A sum of squares for three coupled anharmonic coordinates

(a) A particle in three dimensions has H = −∇² + V with V = x⁴ + x²y²/4 + 9y⁴ − 9yz + 9z² (ħ²/2m = 1). E₀ is its lowest energy. Enclose E₀ between a sum of squares and a Gaussian.
(b) As in (a), with V = x⁴ + x²y² + 9y⁴ − 9yz + 9z².
(c) As in (a), with V = x⁴ + 4x²y² + 9y⁴ − 9yz + 9z².

Bounds are rounded outwards (lower ones down, upper ones up). Gaps and percentages come from the rounded numbers as printed.

(a) For any real vector field W, H = ΣAᵢ†Aᵢ + U with Aᵢ = ∂ᵢ + Wᵢ and U = V + div W − |W|². So E₀ ≥ min U.

W = (x, y, z) has div W = 3 and |W|² = x² + y² + z², so
  U = x⁴ + x²y²/4 + 9y⁴ − x² − y² − 9yz + 8z² + 3
    = (x² + y²/8 − 1/2)² + (575/64)(y² − 124/575)² + 3(y − 3z/2)² + 5z²/4 + 1341/575
and E₀ ≥ 1341/575 > 2.33.

W = (x, 2y, 2z) has div W = 5 and |W|² = x² + 4y² + 4z², so
  U = x⁴ + x²y²/4 + 9y⁴ − x² − 4y² − 9yz + 5z² + 5
    = (x² + y²/8 − 1/2)² + (575/64)(y² − 268/575)² + (9/2)(y − z)² + z²/2 + 1609/575
and E₀ ≥ 1609/575 > 2.79.

W = (x, 9y/5 − z, 14z/5 − y) has div W = 28/5 and |W|² = x² + 106y²/25 − 46yz/5 + 221z²/25, so
  U = x⁴ + x²y²/4 + 9y⁴ − x² − 106y²/25 + yz/5 + 4z²/25 + 28/5
    = (x² − 1/2)² + 9(y² − 217/900)² + x²y²/4 + (1/10)(y + z)² + 3z²/50 + 434411/90000
and E₀ ≥ 434411/90000 > 4.82.

Upper bound. Let ψ² be Gaussian with covariance C = [[α, 0, 0], [0, β, κ], [0, κ, δ]] and mean 0, so that its kinetic energy is tr C⁻¹/4. Here ⟨V⟩ = 3α² + αβ/4 + 27β² − 9κ + 9δ. With α = 1/3, β = 1/6, δ = 1/6 and κ = 1/30, E₀ ≤ (3/4 + 25/16 + 25/16) + (1/3 + 1/72 + 3/4 − 3/10 + 3/2) = 1111/180 < 6.18.

So 4.82 ≤ E₀ ≤ 6.18, a gap of 22% of the zero-point energy (6.21). Numerically (uncertified) E₀ ≈ 6.068. On the same scale the lower bounds 2.33, 2.79 and 4.82 miss it by 60%, 53% and 20%, and the upper by 1.8%.

(b) W = (3x/2, 3y/2, 3z/2) has div W = 9/2 and |W|² = 9x²/4 + 9y²/4 + 9z²/4, so
  U = x⁴ + x²y² + 9y⁴ − 9x²/4 − 9y²/4 − 9yz + 27z²/4 + 9/2
    = (x² + y²/2 − 9/8)² + (35/4)(y² − 33/140)² + 3(y − 3z/2)² + 1539/560
and E₀ ≥ 1539/560 > 2.74.

W = (x, 2y, 2z) has div W = 5 and |W|² = x² + 4y² + 4z², so
  U = x⁴ + x²y² + 9y⁴ − x² − 4y² − 9yz + 5z² + 5
    = (x² + y²/2 − 1/2)² + (35/4)(y² − 16/35)² + (9/2)(y − z)² + z²/2 + 409/140
and E₀ ≥ 409/140 > 2.92.

W = (11x/10, 2y − 9z/10, 14z/5 − 9y/10) has div W = 59/10 and |W|² = 121x²/100 + 481y²/100 − 216yz/25 + 173z²/20, so
  U = x⁴ + x²y² + 9y⁴ − 121x²/100 − 481y²/100 − 9yz/25 + 7z²/20 + 59/10
    = (x² + y²/2 − 121/200)² + (35/4)(y² − 123/500)² + (1/10)(y − 9z/5)² + 13z²/500 + 250223/50000
and E₀ ≥ 250223/50000 > 5.00.

Upper bound. Here ⟨V⟩ = 3α² + αβ + 27β² − 9κ + 9δ. With α = 1/3, β = 1/6, δ = 1/6 and κ = 1/30, E₀ ≤ (3/4 + 25/16 + 25/16) + (1/3 + 1/18 + 3/4 − 3/10 + 3/2) = 2237/360 < 6.22.

So 5.00 ≤ E₀ ≤ 6.22, a gap of 19% of the zero-point energy (6.26). Numerically (uncertified) E₀ ≈ 6.117. On the same scale the lower bounds 2.74, 2.92 and 5.00 miss it by 54%, 51% and 18%, and the upper by 1.6%.

(c) W = (3x/2, 3y/2, 3z/2) has div W = 9/2 and |W|² = 9x²/4 + 9y²/4 + 9z²/4, so
  U = x⁴ + 4x²y² + 9y⁴ − 9x²/4 − 9y²/4 − 9yz + 27z²/4 + 9/2
    = (x² + 2y² − 9/8)² + 5(y² − 3/40)² + 3(y − 3z/2)² + 513/160
and E₀ ≥ 513/160 > 3.206.

W = (3x/2, 2y, 2z) has div W = 11/2 and |W|² = 9x²/4 + 4y² + 4z², so
  U = x⁴ + 4x²y² + 9y⁴ − 9x²/4 − 4y² − 9yz + 5z² + 11/2
    = (x² + 2y² − 9/8)² + 5(y² − 2/5)² + (9/2)(y − z)² + z²/2 + 1099/320
and E₀ ≥ 1099/320 > 3.434.

W = (13x/10, 11y/5 − 9z/10, 14z/5 − 9y/10) has div W = 63/10 and |W|² = 169x²/100 + 113y²/20 − 9yz + 173z²/20, so
  U = x⁴ + 4x²y² + 9y⁴ − 169x²/100 − 113y²/20 + 7z²/20 + 63/10
    = (x² + 9y²/5 − 169/200)² + (144/25)(y² − 39/160)² + 2x²y²/5 + y²/5 + 7z²/20 + 839/160
and E₀ ≥ 839/160 > 5.243.

Upper bound. Here ⟨V⟩ = 3α² + 4αβ + 27β² − 9κ + 9δ. With α = 1/3, β = 1/6, δ = 1/6 and κ = 1/30, E₀ ≤ (3/4 + 25/16 + 25/16) + (1/3 + 2/9 + 3/4 − 3/10 + 3/2) = 2297/360 < 6.381.

So 5.243 ≤ E₀ ≤ 6.381, a gap of 18% of the zero-point energy (6.43). Numerically (uncertified) E₀ ≈ 6.2928. On the same scale the lower bounds 3.206, 3.434 and 5.243 miss it by 48%, 44% and 16%, and the upper by 1.4%.